Ground-state energy of a 1:1:1 mixture of point ions with Z = 3, 4 and 8 in 3 dimensions

Classical point ions of the species P, Q and R, with charges Z = 3, 4 and 8, fill space in the proportions 1:1:1. The pair energy is Z_i Z_j/r. A rigid background of charge density −1 neutralizes them, so a formula unit takes the volume 15. Bound E₀, the infimum of the energy per formula unit PQR over all periodic arrangements, with any cell.

Bounds are rounded outwards (lower ones down, upper ones up). Gaps and other differences come from the printed bounds.

Spread each charge over a ball of radius a. That can only lower the repulsions, and the smeared system's field energy is nonnegative. Undoing the self-energy and the change in the background's attraction leaves −3Z²/(5a) − 2πZa²/5 per particle (Onsager, Lieb and Narnhofer). With one radius for all, the best volume is ΣZ²/ΣZ = 89/15, so a = 1.123 and E₀ ≥ −71.33 (bounds use the unrounded a). It's better to let each cover just the background that it neutralizes, which gives −0.9Z²/a:
species | a | bound per particle | number
P | 0.89470 | −9.0534 | 1
Q | 0.98475 | −14.6231 | 1
R | 1.2407 | −46.4254 | 1
The sum is E₀ ≥ −70.102.

Neutral crystals can coexist as thick slabs, and their energies add. The table gives Ewald energies per particle. It has the pure crystals and the best compounds tried (overall or for this composition), whose free parameters are tuned within a range.
formula | structure type | if unmixed | change | value, at most
P | bcc | – | – | −9.01236
Q | bcc | – | – | −14.55693
R | bcc | – | – | −46.21538
PQ | CsCl | −11.78465 | −0.00078 | −11.78543
QR | CsCl | −30.38616 | −0.0044 | −30.39052
PQR | half-Heusler | −23.26156 | 0.46 | −22.79919
PQ₂ | MoSi₂ (c/a = 3.13) | −12.70874 | −0.00019 | −12.70893
P₂Q | MoSi₂ (c/a = 3.07) | −10.86055 | −0.00028 | −10.86083
QR₂ | MoSi₂ (c/a = 3.38) | −35.66256 | −0.0038 | −35.66636
Q₂R | MgCu₂ | −25.10975 | −0.053 | −25.16243
The lowest combination with the right composition is P + (1/2) R + (1/2) Q₂R, with E ≤ −69.863. Here Q₂R is Fd-3m (origin choice 1) with a = 5.040, R at (0, 0, 0), Q at (5/8, 5/8, 5/8). This state is 0.239 above the better smearing bound. Overlaps account (from unrounded values) for 5.5% (P–P), 2.6% (Q–Q), 1.6% (Q–R) and 21.2% (R–R), and field energy for the rest.

More generally, replace each pair energy by a smooth h_ij(r) that is no larger. If the matrix of Fourier transforms ĥ_ij(k) is positive semidefinite, the sum of h over all pairs and self-pairs is a sum of squares over k, so keeping k = 0 alone gives E₀ ≥ [Σ n_i n_j ∫(h_ij − v_ij)/15 − Σ n_i h_ii(0)]/2, where n = 1, 1, 1 and v_ij is the true pair energy. A semidefinite program takes h_ij as a Gaussian-smoothed pair energy plus a polynomial in r² times a Gaussian, and interval arithmetic verifies it. Its dual is the relaxed optimum, a set of neighbour shells (uncertified, and counted only above 0.02 neighbours) that no crystal need have. The uniform balls aren't among these functions, which is why a low degree can do worse. The table has the nearest shell of the pairs with R. Gaps are relative to the size of the upper bound.
method | R around P | R around Q | R around R | lower bound | gap | seconds (per Gaussian width)
one radius | – | – | – | −71.33 | 2.1% | –
own radii | – | – | – | −70.102 | 0.34% | –
degree 3 | – | 1.16 at 2.11 | 15.1 at 2.35 | −70.307 | 0.64% | 1.3
degree 7 | 5.14 at 1.97 | 3.36 at 2.06 | 7.86 at 2.30 | −70.012 | 0.21% | 1.7
degree 15 | 5.76 at 1.97 | 6.14 at 2.05 | 5.04 at 2.30 | −69.988 | 0.18% | 3.3
degree 25 | 6.02 at 1.97 | 6.1 at 2.05 | 4.89 at 2.30 | −69.987 | 0.18% | 7.2
So −69.987 ≤ E₀ ≤ −69.863. For comparison, P has 8 P around P at 1.57; R has 8 R around R at 2.18; Q₂R has 6 Q around Q at 1.78, 6 R around Q at 2.09 and 4 R around R at 2.18.

Do the species mix? For one species with Z = 1 at density 1, the same method proves an energy ε of at least −1.448107 per particle. By scaling, a fully separated state, whatever its crystals, has E ≥ Σ n Z^(5/3) ε ≥ −69.972, and the pure crystals above give E ≤ −69.784. No trial state here is below −69.972, so the bounds only show that mixing saves at most 0.203 per formula unit.